A lower bound worked in full for 1H-1,2,3-triazole (C₂H₃N₃), (4e, 4o)

The model geometry is planar Cs, with these bond lengths in Å: C1–C2 1.37; C1–N3 1.35; C2–N1 1.35; N1–N2 1.33; N2–N3 1.27; C1–H1 1.07; C2–H2 1.07; N1–H3 1.01. Angles: N1–C2–C1 104°, N3–C1–C2 108°, H2–C2–C1 133°, H1–C1–C2 130°, H3–N1–C2 129°. H is the Coulomb Hamiltonian of 4 electrons in the 4 natural orbitals of a ¹A′ CASSCF/cc-pVDZ solution, with 16 inner orbitals (14 a′, 2 a″) kept full.

Orbitals (Cs labels; main atomic weights):
1 (a′): σ(N2–N3); N2 2p 44%, N3 2p 44%
2 (a″): π(N2–N3); N2 2p 47%, N3 2p 46%
3 (a″): π*(N–N); N2 2p 41%, N3 2p 41%
4 (a′): σ*(N2–N3); N3 2p 35%, N2 2p 31%, N2 2s 15%

With E_pq = Σ_σ a†_pσ a_qσ, and leaving out the constant energy of the nuclei and inner orbitals, H = Σ h_pq E_pq + ½ Σ (pq|rs)(E_pq E_rs − δ_qr E_ps). The integrals below, rounded to whole millihartrees (mEh), define this finite model, whose lower bounds say nothing about the continuum. Those not related to them by permutation symmetry are zero.
h₁₁ = −2691, h₂₂ = −2046, h₃₃ = −1684, h₄₄ = −1589, h₁₄ = 19, h₂₃ = −25
(11|11) = 771, (22|22) = 503, (33|33) = 552, (44|44) = 821, (11|22) = 555, (11|33) = 564, (11|44) = 769, (22|33) = 514, (22|44) = 578, (33|44) = 608
(12|12) = 41, (13|13) = 17, (14|14) = 200, (23|23) = 156, (24|24) = 31, (34|34) = 44
(11|14) = −10, (11|23) = 10, (12|13) = 2, (12|24) = −1, (12|34) = −38, (13|24) = −22, (13|34) = −2, (14|22) = −5, (14|23) = −140, (14|33) = −9, (14|44) = −5, (22|23) = 8, (23|33) = 12, (23|44) = 7, (24|34) = 1

Enclose its lowest singlet energy E by a trial state and a certificate short enough to check.

Energy bounds are rounded outwards (lower ones down, upper ones up), and floors on eigenvalues and the certificate's constant are rounded down. Gaps come from the printed energies.

The determinant Φ with occupations |2200⟩ has E₀ = 2h₁₁ + 2h₂₂ + (11|11) + (22|22) + 4(11|22) − 2(12|12) = −6062. These orthogonal functions have its spin:
E₃₂E₄₁Φ, with squared norm 4 and coupling to Φ −2(13|24) + 4(14|23) = −516
E₃₂²Φ/2, with coupling to Φ (23|23) = 156, lies −2h₂₂ + 2h₃₃ − (22|22) + (33|33) − 4(11|22) + 4(11|33) + 2(12|12) − 2(13|13) = 857 above it
E₄₁²Φ/2, with coupling to Φ (14|14) = 200
E₃₁²E₄₂²Φ/4, with coupling to Φ 0
On Φ and these, H − E₀ has the lower triangle [0; −516, 7718; 156, −484, 857; 200, −484, 0, 2366; 0, −516, 200, 156, 3233]. The coefficients 1, 0.05, −0.15, −0.07, 0.02 give E ≤ −6062 − 66.9567/1.0378 ≤ −6126.51. Full CI, which is numerically exact, gives E ≤ −6128.919, so the correlation energy E₀ − E is 66.919 mEh.

On 4 electrons, H is a sum over pairs of K = (h + h′)/3 + v, where h and h′ act on the pair's two electrons and v is their repulsion. A singlet has on average 3 singlet and 3 triplet pairs. Each costs at least K's lowest eigenvalue for its spin (the D condition). The normalized pair 11 has 2×(−2691)/3 + 771 = −1023.0, and 12 has (−2691 − 2046)/3 + 555 ± 41. Here are K's blocks, as rounded lower triangles, each with a floor on its eigenvalues that was proved by exact elimination.
Singlet 11, 14, 22, 23, 33, 44: [−1023.0; −5.2, −457.7; 41.0, −1.4, −861.0; 2.8, −60.0, −0.5, −573.3; 17.0, −2.8, 156.0, 5.2, −570.7; 200.0, 1.9, 31.0, 1.4, 44.0, −238.3] ≥ −1076.9
Singlet 12, 13, 24, 34: [−983.0; 3.7, −877.3; 0.3, −178.0, −602.7; −162.0, −4.7, −0.3, −439.0] ≥ −1027.7
Triplet 12, 13, 24, 34: [−1065.0; −0.3, −911.3; −2.3, 102.0, −664.7; 118.0, 0.7, −2.3, −527.0] ≥ −1089.8
Triplet 14, 23: [−857.7; −16.0, −885.3] ≥ −892.7
So E ≥ −3×1076.9 − 3×1089.8 = −6500.1, a gap of 555% of the correlation energy.

Holes give the Q condition. The full shell has the Fock elements F₁₁ = −2691 + 771 + 2×555 − 41 + 2×564 − 17 + 2×769 − 200 = 1598, F₂₂ = −2046 + 503 + 2×555 − 41 + 2×514 − 156 + 2×578 − 31 = 1523, F₃₃ = −1684 + 552 + 2×564 − 17 + 2×514 − 156 + 2×608 − 44 = 2023, F₄₄ = −1589 + 821 + 2×769 − 200 + 2×578 − 31 + 2×608 − 44 = 2867, F₁₄ = −21 and F₂₃ = 26, and the energy tr(h + F) = 1. Its 4 holes have −F for h and the same repulsion, and form 3 singlet and 3 triplet pairs.
Singlet 11, 14, 22, 23, 33, 44: [−294.3; −4.2, −519.3; 41.0, −1.4, −512.3; 2.8, −60.0, −0.9, −512.0; 17.0, −2.8, 156.0, 4.7, −796.7; 200.0, 2.8, 31.0, 1.4, 44.0, −1090.3] ≥ −1142.2
Singlet 12, 13, 24, 34: [−444.3; 3.3, −626.0; 1.0, −178.0, −854.3; −162.0, −4.0, −0.7, −978.0] ≥ −1023.4
Triplet 12, 13, 24, 34: [−526.3; −0.7, −660.0; −3.0, 102.0, −916.3; 118.0, 0, −2.7, −1066.0] ≥ −1090.8
Triplet 14, 23: [−919.3; −16.0, −824.0] ≥ −922.0
So E ≥ 1 − 3×1142.2 − 3×1090.8 = −6698.0, a gap of 850%.

Subtracting squares first does better. Let γ_pq = ⟨E_pq⟩ and Γ_pq,rs = Σ_στ ⟨a†_pσ a†_qτ a_sτ a_rσ⟩ = Γ_qp,sr = Γ_rs,pq in a real state, so that ⟨H⟩ = Σ h_pq γ_pq + ½ Σ (pr|qs) Γ_pq,rs. ‖B‖² is ⟨B†B⟩ summed over any spin components, P†_pq = a†_p↑a†_q↓ + a†_q↑a†_p↓ (one term if p = q), T†_pq creates a normalized triplet pair, and σ_pq = a†_p σ a_q with Pauli's matrices.
s₁ = ‖T†₁₄‖² = 3 − 1.5γ₁₁ − 1.5γ₄₄ + 0.5Γ₁₄,₁₄ − 0.5Γ₁₄,₄₁
s₂ = ‖E₁₄ − 0.46E₂₃ − 0.18E₃₂ + 0.13E₄₁‖² = 0.0169γ₁₁ + 0.0324γ₂₂ + 0.2116γ₃₃ + γ₄₄ + 1.0169Γ₁₄,₄₁ + 0.244Γ₂₃,₃₂ + 0.26Γ₁₁,₄₄ − 0.4796Γ₁₂,₄₃ − 0.9668Γ₁₃,₄₂ + 0.1656Γ₂₂,₃₃
s₃ = ‖σ₁₄ − 0.82σ₂₃ + 0.15σ₃₂ − 0.1σ₄₁‖² = 0.03γ₁₁ + 0.0675γ₂₂ + 2.0172γ₃₃ + 3γ₄₄ − 2.02Γ₁₄,₁₄ − 1.01Γ₁₄,₄₁ − 1.3898Γ₂₃,₂₃ − 0.6949Γ₂₃,₃₂ + 0.6Γ₁₁,₄₄ − 0.928Γ₁₂,₃₄ − 0.464Γ₁₂,₄₃ + 3.34Γ₁₃,₂₄ + 1.67Γ₁₃,₄₂ + 0.738Γ₂₂,₃₃
s₄ = ‖E₂₃ + 0.48E₁₄ + 0.1E₃₂ − 0.07E₄₁‖² = 0.0049γ₁₁ + 0.01γ₂₂ + γ₃₃ + 0.2304γ₄₄ + 0.2353Γ₁₄,₄₁ + 1.01Γ₂₃,₃₂ − 0.0672Γ₁₁,₄₄ − 0.044Γ₁₂,₄₃ + 0.946Γ₁₃,₄₂ + 0.2Γ₂₂,₃₃
s₅ = ‖E₁₂ − 0.68E₄₃ + 0.03E₁₃‖² = γ₂₂ + 0.4633γ₃₃ + 0.06γ₂₃ + Γ₁₂,₂₁ + 0.0009Γ₁₃,₃₁ + 0.4624Γ₃₄,₄₃ + 0.06Γ₁₂,₃₁ − 1.36Γ₁₃,₂₄ − 0.0408Γ₁₃,₃₄
s₆ = ‖P†₁₁ + 0.15P†₂₂ + 0.09P†₄₄ + 0.04P†₃₃‖² = 1.0322 − γ₁₁ − 0.0225γ₂₂ − 0.0016γ₃₃ − 0.0081γ₄₄ + 0.5Γ₁₁,₁₁ + 0.01125Γ₂₂,₂₂ + 0.0008Γ₃₃,₃₃ + 0.00405Γ₄₄,₄₄ + 0.15Γ₁₁,₂₂ + 0.04Γ₁₁,₃₃ + 0.09Γ₁₁,₄₄ + 0.006Γ₂₂,₃₃ + 0.0135Γ₂₂,₄₄ + 0.0036Γ₃₃,₄₄
s₇ = ‖E₂₄ − 0.4E₁₃‖² = 0.16γ₃₃ + γ₄₄ + 0.16Γ₁₃,₃₁ + Γ₂₄,₄₂ − 0.8Γ₁₄,₃₂
s₈ = ‖E₁₃ + 0.4E₂₄‖² = γ₃₃ + 0.16γ₄₄ + Γ₁₃,₃₁ + 0.16Γ₂₄,₄₂ + 0.8Γ₁₄,₃₂
s₉ = ‖P†₂₂ − 0.16P†₁₁ + 0.15P†₃₃ + 0.04P†₄₄‖² = 1.0497 − 0.0256γ₁₁ − γ₂₂ − 0.0225γ₃₃ − 0.0016γ₄₄ + 0.0128Γ₁₁,₁₁ + 0.5Γ₂₂,₂₂ + 0.01125Γ₃₃,₃₃ + 0.0008Γ₄₄,₄₄ − 0.16Γ₁₁,₂₂ − 0.024Γ₁₁,₃₃ − 0.0064Γ₁₁,₄₄ + 0.15Γ₂₂,₃₃ + 0.04Γ₂₂,₄₄ + 0.006Γ₃₃,₄₄
s₁₀ = ‖E₁₃ + 0.02E₄₃ − 0.02E₁₂‖² = 0.0004γ₂₂ + 1.0004γ₃₃ − 0.04γ₂₃ + 0.0004Γ₁₂,₂₁ + Γ₁₃,₃₁ + 0.0004Γ₃₄,₄₃ − 0.04Γ₁₂,₃₁ − 0.0008Γ₁₃,₂₄ + 0.04Γ₁₃,₃₄

In ⟨H⟩ − 159.5s₁ − 515s₂ − 36s₃ − 124s₄ − 119s₅ − 284s₆ − 135.5s₇ − 28.5s₈ − 25s₉ − 55s₁₀, these coefficients change:
constant: −3×159.5 − 1.0322×284 − 1.0497×25 ≥ −797.89
γ₁₁: −2691 + 1.5×159.5 − 0.0169×515 − 0.03×36 − 0.0049×124 + 284 + 0.0256×25 ≈ −2177.5
γ₂₂: −2046 − 0.0324×515 − 0.0675×36 − 0.01×124 − 119 + 0.0225×284 + 25 − 0.0004×55 ≈ −2153.99
γ₃₃: −1684 − 0.2116×515 − 2.0172×36 − 124 − 0.4633×119 + 0.0016×284 − 0.16×135.5 − 28.5 + 0.0225×25 − 1.0004×55 ≈ −2148.91
γ₄₄: −1589 + 1.5×159.5 − 515 − 3×36 − 0.2304×124 + 0.0081×284 − 135.5 − 0.16×28.5 + 0.0016×25 ≈ −2139.04
γ₂₃: −50 − 0.06×119 + 0.04×55 = −54.94
Γ₁₁,₁₁: 385.5 − 0.5×284 − 0.0128×25 = 243.18
Γ₁₂,₂₁: 41 − 119 − 0.0004×55 ≈ −78.02
Γ₁₃,₃₁: 17 − 0.0009×119 − 0.16×135.5 − 28.5 − 55 ≈ −88.29
Γ₁₄,₁₄: 769 − 0.5×159.5 + 2.02×36 = 761.97
Γ₁₄,₄₁: 200 + 0.5×159.5 − 1.0169×515 + 1.01×36 − 0.2353×124 ≈ −236.77
Γ₂₂,₂₂: 251.5 − 0.01125×284 − 0.5×25 ≈ 235.81
Γ₂₃,₂₃: 514 + 1.3898×36 ≈ 564.03
Γ₂₃,₃₂: 156 − 0.244×515 + 0.6949×36 − 1.01×124 ≈ −69.88
Γ₂₄,₄₂: 31 − 135.5 − 0.16×28.5 = −109.06
Γ₃₃,₃₃: 276 − 0.0008×284 − 0.01125×25 ≈ 275.49
Γ₃₄,₄₃: 44 − 0.4624×119 − 0.0004×55 ≈ −11.05
Γ₄₄,₄₄: 410.5 − 0.00405×284 − 0.0008×25 ≈ 409.33
Γ₁₁,₂₂: 41 − 0.15×284 + 0.16×25 = 2.4
Γ₁₁,₃₃: 17 − 0.04×284 + 0.024×25 = 6.24
Γ₁₁,₄₄: 200 − 0.26×515 − 0.6×36 + 0.0672×124 − 0.09×284 + 0.0064×25 ≈ 27.43
Γ₁₂,₃₁: 4 − 0.06×119 + 0.04×55 = −0.94
Γ₁₂,₃₄: −44 + 0.928×36 ≈ −10.59
Γ₁₂,₄₃: −280 + 0.4796×515 + 0.464×36 + 0.044×124 ≈ −10.85
Γ₁₃,₂₄: −76 − 3.34×36 + 1.36×119 + 0.0008×55 ≈ −34.36
Γ₁₃,₃₄: −4 + 0.0408×119 − 0.04×55 ≈ −1.34
Γ₁₃,₄₂: −280 + 0.9668×515 − 1.67×36 − 0.946×124 ≈ 40.48
Γ₁₄,₃₂: −44 + 0.8×135.5 − 0.8×28.5 = 41.6
Γ₂₂,₃₃: 156 − 0.1656×515 − 0.738×36 − 0.2×124 − 0.006×284 − 0.15×25 ≈ 13.89
Γ₂₂,₄₄: 31 − 0.0135×284 − 0.04×25 ≈ 26.17
Γ₃₃,₄₄: 44 − 0.0036×284 − 0.006×25 ≈ 42.83
Sharing each, unrounded, among its equal moments gives new integrals, and a new K.
Singlet 11, 14, 22, 23, 33, 44: [−965.31; −5.19, −913.65; 2.40, −1.41, −964.38; 2.83, −17.20, −1.64, −940.15; 6.24, −2.83, 13.89, 4.02, −881.62; 27.43, 1.89, 26.17, 1.41, 42.83, −607.37] ≥ −968.06
Singlet 12, 13, 24, 34: [−966.85; 0.37, −966.42; 0.33, 3.06, −962.07; −10.72, −3.34, −1.16, −832.36] ≥ −968.05
Triplet 12, 13, 24, 34: [−810.81; 1.31, −789.85; −2.33, −37.42, −743.95; 0.13, 1.99, −3.16, −810.27] ≥ −810.90
Triplet 14, 23: [−440.11; −58.80, −800.38] ≥ −809.74
So E ≥ −797.89 − 3×968.06 − 3×810.90 = −6134.77, a gap of 8.7%, and with the short trial state −6134.77 ≤ E ≤ −6126.51.

What each square buys, with the weights optimized afresh each time:
square | E ≥ with those up to it | E ≥ with all but it
s₁ | −6354 | −6225.6
s₂ | −6224.9 | −6309.2
s₃ | −6213.8 | −6141.9
s₄ | −6211.2 | −6147.7
s₅ | −6210.7 | −6211.2
s₆ | −6142.0 | −6210.7
s₇ | −6139.4 | −6139.5
s₈ | −6135.7 | −6134.7
s₉ | −6135.4 | −6135.6
s₁₀ | −6134.4 | −6135.4

A semidefinite program over all squares of aa, a†a† and a†a (DQG) certifies −6130.427 (a gap of 2.3%, in 0.02 s). Adding T1 and T2′, the sums of two squares of cubic operators whose three-electron terms cancel, gives −6129.002 (a gap of 0.12%, in 0.06 s).